Randomly frozen atoms in a harmonic zincblende lattice: the zero-point energy

Atoms of mass 1 (A) and 1/2 (B) on an infinite zincblende lattice of A and B atoms move in three dimensions. A spring along the unit vector d costs ½K(d·(x_i − x_j))², with K = 3 to first neighbours (2 springs per atom) and K = 1 to second neighbours (6 springs per atom). Independently, with probability 1/4, each A atom is frozen in place.
Bound the quantum ground-state energy per atom, e, with ħ = 1.

Bounds and ranges are rounded outwards (lower ends down, upper ends up). Gaps come from the printed bounds.

Let ξ = 1 or 0 be the factor on an A atom's inverse mass, so that ξ_k = ⟨ξᵏ⟩ = 3/4 for every k ≥ 1. With D the force-constant matrix in mass-weighted coordinates, e = ½ tr √D per atom. This is 4.909 to 4.911 if every ξ = 1. It is jointly concave in the ξ's and, as a trace norm, jointly convex in their square roots. By Jensen's inequality, the uniform crystal with ξ = 3/4 gives e ≤ 4.644, and that with ξ = 9/16 = ⟨√ξ⟩² gives e ≥ 4.410.

At most μ₀ = 21/8 modes per atom can have ω > 0. The moments μ_k = tr Dᵏ per atom are sums over closed walks on the atoms. Staying has the matrix weight Σ K ddᵀ/m, and stepping along a spring −K ddᵀ/m. Using one A atom j times brings a factor ξ_j:
μ₁ = 24 + 12ξ₁ = 33
μ₂ = 408 + 72ξ₁ + 96ξ₂ + 6ξ₁² = 4299/8
μ₃ = 7320 + 1584ξ₁ + 864ξ₂ − 72ξ₁² + 768ξ₃ + 144ξ₁ξ₂ + 3ξ₁³ = 625521/64
μ₄ = 137448 + 32640ξ₁ + 18624ξ₂ − 336ξ₁² + 9216ξ₃ − 960ξ₁ξ₂ − 96ξ₁³ + 6144ξ₄ + 1536ξ₁ξ₃ + 774ξ₂² + 132ξ₁²ξ₂ + (9/2)ξ₁⁴ = 96257529/512

Now 2e sums ω over the modes, and μ_k sums ω²ᵏ. By Hölder's inequality, e ≤ ½√(μ₀μ₁) ≤ 4.6537 and e ≥ ½√(μ₁³/μ₂) ≥ 4.0888. Polynomials that are nonnegative for ω ≥ 0 and have no odd power beyond ω, summed over the modes, do better:
(ω − 3)²(ω − 4)²(ω² + 14ω + 61) = ω⁶ − 62ω⁴ + 2245ω² − 8232ω + 8784 ≥ 0, so 16464e ≤ 8784μ₀ + 2245μ₁ − 62μ₂ + μ₃, or e ≤ 4.4704.
ω(ω − 3)²(ω − 5)²(79ω³ + 1264ω² + 7201ω + 15360) = 79ω⁸ − 5597ω⁶ + 145549ω⁴ − 2066175ω² + 3456000ω ≥ 0, so 6912000e ≥ 2066175μ₁ − 145549μ₂ + 5597μ₃ − 79μ₄, or e ≥ 4.3143.

Such polynomials with n double roots need the moments up to μ_2n, and the best roots are Gauss nodes. The moments are exact, from an expansion in the fluctuations of ξ with the listed number of terms.
n | μ_2n/μ_(2n−1) | terms | e ≥ | e ≤ | gap/upper bound | seconds from n − 1 to n
2 | 19.2 | 7730 | 4.351 | 4.459 | 2.4% | 0.03
3 | 20.4 | 94610 | 4.4151 | 4.4416 | 0.60% | 0.4
4 | 21.2 | 1122550 | 4.4296 | 4.4384 | 0.20% | 5
In all, 4.4296 ≤ e ≤ 4.4384.

At other probabilities, with n = 3:
probability | μ₁ | μ₂ | e ≥ | e ≤
0.1 | 34.8 | 564.06 | 4.692 | 4.729
0.5 | 30 | 493.5 | 3.9442 | 3.9584
0.75 | 27 | 450.375 | 3.4638 | 3.4700
0.9 | 25.2 | 424.86 | 3.1714 | 3.1746